Frustrating spins 1/2 on an 8-site fragment of the face-centred cubic lattice

All 8 sites have spin s = 1/2. H = Σ J Sᵢ·Sⱼ over 11 bonds:
J = 1 on 1–4, 2–4, 2–5, 3–4, 4–7, 5–6, 5–7, 5–8
J = x on 1–3, 4–5, 6–8
As x rises from 0, bound the first point x* at which the ground state's total spin changes.

Bounds are rounded outwards (lower ones down, upper ones up), and the intercepts and slopes of the states' lines are rounded up. Percentages come from the printed bounds.

Write H = A + xB. For x ≤ 0, Lieb–Mattis applies to the sublattices {1,2,3,6,7,8} and {4,5}, of spins 6×1/2 = 3 and 2×1/2 = 1, so S = 2. Let E be the lowest energy with S = 2, and F that of the other 4 sectors. Certified diagonalization (<0.1 s) gives, at x = 0:
S | multiplets | energy ≥ | slope ⟨B⟩ ≤
0 | 14 | −2.351 | 0.600
1 | 28 | −2.689 | 0.613
2 | 20 | −2.957 | 0.677
3 | 7 | −0.781 | 0.751
4 | 1 | 1.999 | 0.751

Split B into solvable pieces:
  S₁·S₃ ≥ −(1/2)×(1/2 + 1) = −0.75; likewise S₆·S₈
  S₄·S₅ ≥ −(1/2)×(1/2 + 1) = −0.75
So B ≥ −2×0.75 − 0.75 = −2.25. By Weyl, F ≥ −2.689 − 2.25x while E's state at x = 0 gives E ≤ −2.956 + 0.677x, so x* ≥ 0.267/2.927 ≥ 0.0912.

E and F are concave, so they lie above their chords and below their states' lines ⟨A⟩ + x⟨B⟩. The spin holds while one of E's lines is under F's chords, and has changed once one of F's lines is under E's chords. A coarse scan first finds the spin changed at x = 1, so start there.
x = 1: E ≥ −2.312 with line −2.912 + 0.601x, and F ≥ −3.251 (S = 0) with line −1.999 − 1.249x.
  −2.956 + 0.677x minus F's chord is −0.267 at 0 and 0.972 at 1, so x* ≥ 1×0.267/1.239 ≥ 0.21.
  −1.999 − 1.249x minus E's chord is 0.958 at 0 and −0.936 at 1, so x* ≤ 1×0.958/1.894 ≤ 0.51.
x = 0.4: E ≥ −2.691 with line −2.951 + 0.655x, and F ≥ −2.551 (S = 1) with line −2.426 − 0.31x.
  [0, 0.4] is safe: at worst, at 0.4, −2.689 < −2.551.
  −2.951 + 0.655x minus F's chord is −0.138 at 0.4 and 0.955 at 1, so x* ≥ 0.4 + 0.6×0.138/1.093 ≥ 0.475.
  −1.999 − 1.249x minus E's chord is 0.1924 at 0.4 and −0.936 at 1, so x* ≤ 0.4 + 0.6×0.1924/1.1284 ≤ 0.503.
x = 0.52: E ≥ −2.6121 with line −2.9479 + 0.646x, and F ≥ −2.6501 (S = 0) with line −1.9999 − 1.2499x.
  −2.9479 + 0.646x minus F's chord is −0.1385 at 0.4 and 0.03812 at 0.52, so x* ≥ 0.4 + 0.12×0.1385/0.17662 ≥ 0.4941.
  −1.9999 − 1.2499x minus E's chord is 0.19114 at 0.4 and −0.037748 at 0.52, so x* ≤ 0.4 + 0.12×0.19114/0.228888 ≤ 0.5003.
x = 0.497: E ≥ −2.627 with line −2.9488 + 0.6477x, and F ≥ −2.6213 (S = 0) with line −1.9999 − 1.2499x.
  [0.4, 0.497] is safe: at worst, at 0.497, −2.626 < −2.622.
  −2.9488 + 0.6477x minus F's chord is −0.0055931 at 0.497 and 0.038104 at 0.52, so x* ≥ 0.497 + 0.023×0.0055931/0.0436971 ≥ 0.4999.
  −1.9999 − 1.2499x minus E's chord is 0.0058997 at 0.497 and −0.037748 at 0.52, so x* ≤ 0.497 + 0.023×0.0058997/0.0436477 ≤ 0.5002.

So 0.4999 ≤ x* ≤ 0.5002. The width is 0.060% of the lower end, and Weyl's bound reached 18% of that end. To first order in x, S = 1 would cross at (−2.689 + 2.957)/(0.677 − 0.613) ≈ 4.19. Classical spins start to cant near 0.500. Further diagonalization finds a ground state with S = 0 at x = 0.502, 1 and 1.5; S = 0 or 1 (tied to rounding) at x = 2, 3, 5 and 10.